Casimir bounds for Mn₁₀ as a three-armed dendrimer

Sites 1, 5…10 are Mn²⁺ (s = 5/2); sites 2, 3, 4 are Mn³⁺ (s = 2). H = Σ J Sᵢ·Sⱼ over 9 bonds (model values, cm⁻¹):
J = 6 on 2–5, 2–6, 3–7, 3–8, 4–9, 4–10
J = −4 on 1–2, 1–3, 1–4
Bound E₀, the lowest of its 3.5×10⁷ energies, by splitting H into solvable pieces.

Bounds are rounded outwards (lower ones down, upper ones up). Gaps, the slack and its shares come from the printed numbers.

If H is a sum of pieces, E₀ is at least the sum of their lowest eigenvalues. S(A) sums the spins on the sites A, so S(A)² = Σ s(s+1) + 2Σ Sᵢ·Sⱼ. Two such spins of sizes a and b, coupled to c (written a ⊗ b → c), have S(A)·S(B) = [c(c+1) − a(a+1) − b(b+1)]/2. Images are under the 48 symmetries generated by (9 10), (7 8), (3 4)(7 9)(8 10), (5 6) and (2 3)(5 7)(6 8).

Minimizing each bond, E₀ ≥ −3×4×2×(5/2) − 6×6×2×(5/2 + 1) = −312. That would need S₂·S(5,6) = −2×7 = −14, below its minimum −12.

A star is a site with some of its neighbours. A linear program shares the couplings among stars:
  6 S₂·S(5,6) ≥ −6×2×(5 + 1) = −72; likewise S₃·S(7,8) and S₄·S(9,10)
  −4 S₁·S₂ ≥ −4×(5/2)×2 = −20; likewise S₁·S₃ and S₁·S₄
So E₀ ≥ −3×72 − 3×20 = −276.

Any state's mean energy bounds E₀ from above. A collinear state with 5…10 down satisfies every bond and gives −6×30 − 3×20 = −240. In a coupled state Sᵢ acts as gᵢS(A) (projection theorem), with g = 1 at first. Joining A to B adds the energy K times the product S(A)·S(B), where K = Σ J gᵢgⱼ over the bonds between them:
  Align S(5,6) to 5: g = 1/2.
  Align S(7,8) to 5: g = 1/2.
  Align S(9,10) to 5: g = 1/2.
  S₄ with S(9,10), 2 ⊗ 5 → 3: product (12 − 6 − 30)/2 = −12, K = 2×6×(1/2) = 6, energy −72; g scales by (6 − 12)/12 = −1/2 and 3/2.
  S₂ with S(5,6), 2 ⊗ 5 → 3: product (12 − 6 − 30)/2 = −12, K = 2×6×(1/2) = 6, energy −72; g scales by (6 − 12)/12 = −1/2 and 3/2.
  S₃ with S(7,8), 2 ⊗ 5 → 3: product (12 − 6 − 30)/2 = −12, K = 2×6×(1/2) = 6, energy −72; g scales by (6 − 12)/12 = −1/2 and 3/2.
  S(2,5,6) with S(3,7,8), 3 ⊗ 3 → 6: product (42 − 12 − 12)/2 = 9, K = 0, energy 0; g scales by 1/2 and 1/2.
  S(2,3,5,6,7,8) with S(4,9,10), 6 ⊗ 3 → 9: product (90 − 42 − 12)/2 = 18, K = 0, energy 0; g scales by (42 + 18)/90 = 2/3 and 1/3.
  S₁ with S(2…10), 5/2 ⊗ 9 → 13/2: product (48.75 − 8.75 − 90)/2 = −25, K = −3×4×(−1/6) = 2, energy −50.
So E₀ ≤ −3×72 − 50 = −266, with S = 13/2.

method | certified E₀ | relative gap to −269.36
9 bonds | ≥ −312.00 | 16%
+ 16 stars | ≥ −276.00 | 2.5%
+ mixtures of S(A)², S(B)², S(A)·S(B) (0.3 s) | ≥ −276.00 | 2.5%
SDP, ⟨O†O⟩ ≥ 0 for O linear in the spins (7 moments, <0.1 s) | ≥ −347.80 | 29%
SDP, O quadratic (86 moments, 0.1 s) | ≥ −269.54 | 0.067%
collinear | ≤ −240.00 | 11%
coupled | ≤ −266.00 | 1.2%
matrix-product state (80 multiplets kept, S = 13/2, 2 s) | ≤ −269.36 | 0

Uncertified ⟨Sᵢ·Sⱼ⟩, averaged over images, in the matrix-product state (coupled state in brackets): 4.62 (4.17) on 1–2, −5.94 (−6.00) on 2–5. The last split's slack, −269.36 + 276 = 6.64, divides among its pieces by how far their means in that state (from unrounded correlations) exceed their minima:
piece | mean | minimum | share with images
−4 S₁·S₂ | −18.49 | −20 | 68%
6 S₂·S(5,6) | −71.30 | −72 | 32%